Handy–Bessis bounds for the potential x⁶ − 0.8x² on −2 < x < 2

A particle is held in −2 < x < 2 by hard walls, where ψ = 0. It has H = ½p² + V, with V = x⁶ − 0.8x² and ħ = m = 1. V has local minima of −0.275 at x ≈ ±0.719; a local maximum of 0 at x = 0. Bound the lowest level, E₀.

Bounds, including derived ones, are rounded outwards (lower ones down, upper ones up). Widths and widening factors come from the printed numbers.

The lowest state has no node, so μₜ = ∫xᵗψ dx are the moments of a positive measure. For a test function h, (H − E)h = R with
  R = −0.5h″ + (x⁶ − 0.8x² − E)h.
At E = E₀, ∫Rψ dx = −σh(−2) − σh(2), where σ = 0.5|ψ′| at x = 2. Taking h = xᵗ for even t gives
  μₜ₊₆ − 0.8μₜ₊₂ − Eμₜ − 0.5t(t − 1)μₜ₋₂ + 2σ·2ᵗ = 0
With μ₀ = 1, in terms of E, μ₂, μ₄ and μ₆,
  σ = 0.5E + 0.4μ₂ − 0.5μ₆
  μ₈ = 1 − 4E − 3.2μ₂ + Eμ₂ + 0.8μ₄ + 4μ₆
  μ₁₀ = −16E − 6.8μ₂ + Eμ₄ + 16.8μ₆
  μ₁₂ = 0.8 − 67.2E − 53.76μ₂ + 0.8Eμ₂ + 15.64μ₄ + 67.2μ₆ + Eμ₆
  μ₁₄ = −267.8E − 4E² − 210.24μ₂ − 3.2Eμ₂ + E²μ₂ + 1.6Eμ₄ + 297.44μ₆ + 4Eμ₆

Their Hankel matrix must be positive, also when weighted by 4 − x². For instance,
  μ₄μ₈ − μ₆² = μ₄ − 4Eμ₄ − 3.2μ₂μ₄ + Eμ₂μ₄ + 0.8μ₄² + 4μ₄μ₆ − μ₆² ≥ 0
Where that fails, some h has R > 0 and is not negative at a wall, which the integral above forbids at E₀. At E = −0.04,
  h = −x² + 4.4
  h″ = −2
  R = −x⁸ + 4.4x⁶ + 0.8x⁴ − 3.56x² + 1.176
R is positive for −2 < x < 2, with minimum 0.083 at x ≈ ±0.705. As h > 0 too, the local energy E + R/h exceeds E, and E₀ > −0.04 (Barta).
At E = 0.41,
  h = −x⁸ + 8x⁶ − 12x⁴ − 34x² + 82
  h″ = −56x⁶ + 240x⁴ − 144x² − 68
  R = −x¹⁴ + 8x¹² − 11.2x¹⁰ − 39.99x⁸ + 116.32x⁶ − 87.88x⁴ + 20.34x² + 0.38
R is positive for −2 < x < 2, with minimum 0.32 at x ≈ ±0.746. Also h > 0, so E₀ > 0.41.
At E = 0.8,
  h = −x⁴ + 7x² − 9
  h″ = −12x² + 14
  R = −x¹⁰ + 7x⁸ − 8.2x⁶ − 4.8x⁴ + 7.6x² + 0.2
R is positive for −2 < x < 2, with minimum 0.20 at x = 0. Here h(2) = 3, and h changes sign at x ≈ ±1.30. Kept only where h < 0, so that hR < 0, the test function is a trial state of energy below E, so E₀ < 0.8.
At E = 0.5,
  h = x⁸ − 7x⁶ + 9x⁴ + 31x² − 65
  h″ = 56x⁶ − 210x⁴ + 108x² + 62
  R = x¹⁴ − 7x¹² + 8.2x¹⁰ + 36.1x⁸ − 96.7x⁶ + 75.7x⁴ − 17.5x² + 1.5
R is positive for −2 < x < 2, with minimum 0.25 at x ≈ ±1.13. Here h(2) = 11, and h changes sign at x ≈ ±1.66, so E₀ < 0.5.
The table has the best bounds found as more moments are used, each with an exactly checked h. Diagonalization guides the search for E. The interval's width is relative to the first excitation energy, E₁ − E₀ ≈ 1.62.

moments up to | largest parity block | E₀ | width | seconds
x⁶ | 2 | ≥ −0.28 | — | 0.03
x⁸ | 3 | ≥ 0.01 | — | 0.04
x¹⁰ | 3 | [0.11, 0.70] | 0.36 | 0.05
x¹² | 4 | [0.33, 0.69] | 0.22 | 0.06
x¹⁴ | 4 | [0.424, 0.492] | 0.042 | 0.07
x¹⁶ | 5 | [0.424, 0.492] | 0.042 | 0.06
x²⁰ | 6 | [0.4563, 0.4598] | 0.0022 | 0.08
x²⁴ | 7 | [0.45781, 0.45812] | 1.9×10⁻⁴ | 0.09
x²⁸ | 8 | [0.457989, 0.458037] | 3.0×10⁻⁵ | 0.1
x³² | 9 | [0.4580068, 0.4580107] | 2.4×10⁻⁶ | 0.1
x⁴⁰ | 11 | [0.45800891, 0.45800893] | 1.2×10⁻⁸ | 0.2

With moments up to x¹⁴: leaving out the matrix weighted by 4 − x² widens the interval to [0.33, 0.492], by a factor of 2.4. Leaving out the sign of σ widens the interval to [0.424, 0.59], by a factor of 2.4.

Let E* be the lowest level for odd states. With test functions x h, and now μₜ = ∫xᵗ x ψ dx and σ = 0.5x |ψ′| at x = 2,
  R = −0.5h″ − x⁻¹h′ + (x⁶ − 0.8x² − E)h
  μₜ₊₆ − 0.8μₜ₊₂ − Eμₜ − 0.5t(t + 1)μₜ₋₂ + 2σ·2ᵗ = 0
  σ = 0.5E + 0.4μ₂ − 0.5μ₆
  μ₈ = 3 − 4E − 3.2μ₂ + Eμ₂ + 0.8μ₄ + 4μ₆
  μ₁₀ = −16E − 2.8μ₂ + Eμ₄ + 16.8μ₆
At E = 2,
  h = x¹⁰ − 12x⁸ + 42x⁶ + 10x⁴ − 315x² + 462
  h′ = 10x⁹ − 96x⁷ + 252x⁵ + 40x³ − 630x
  h″ = 90x⁸ − 672x⁶ + 1260x⁴ + 120x² − 630
  R = x¹⁶ − 12x¹⁴ + 41.2x¹² + 17.6x¹⁰ − 379.6x⁸ + 802x⁶ − 650x⁴ + 160.4x² + 21
R is positive for −2 < x < 2, with minimum 1.4 at x ≈ ±0.967. Also h > 0, so E* > 2.
At E = 2.12,
  h = −x¹⁰ + 11x⁸ − 38x⁶ + 10x⁴ + 194x² − 295.6
  h′ = −10x⁹ + 88x⁷ − 228x⁵ + 40x³ + 388x
  h″ = −90x⁸ + 616x⁶ − 1140x⁴ + 120x² + 388
  R = −x¹⁶ + 11x¹⁴ − 37.2x¹² + 3.32x¹⁰ + 256.08x⁸ − 619.04x⁶ + 621.6x⁴ − 274.8x² + 44.672
R is positive for −2 < x < 2, with minimum 0.77 at x ≈ ±0.675. Here h(2) = 0.4, and h changes sign at x ≈ ±1.78, so E* < 2.12.
Moments up to x⁴⁰ put E* in [2.07731374, 2.07731375], and E* − E₀ in [1.61930481, 1.61930484].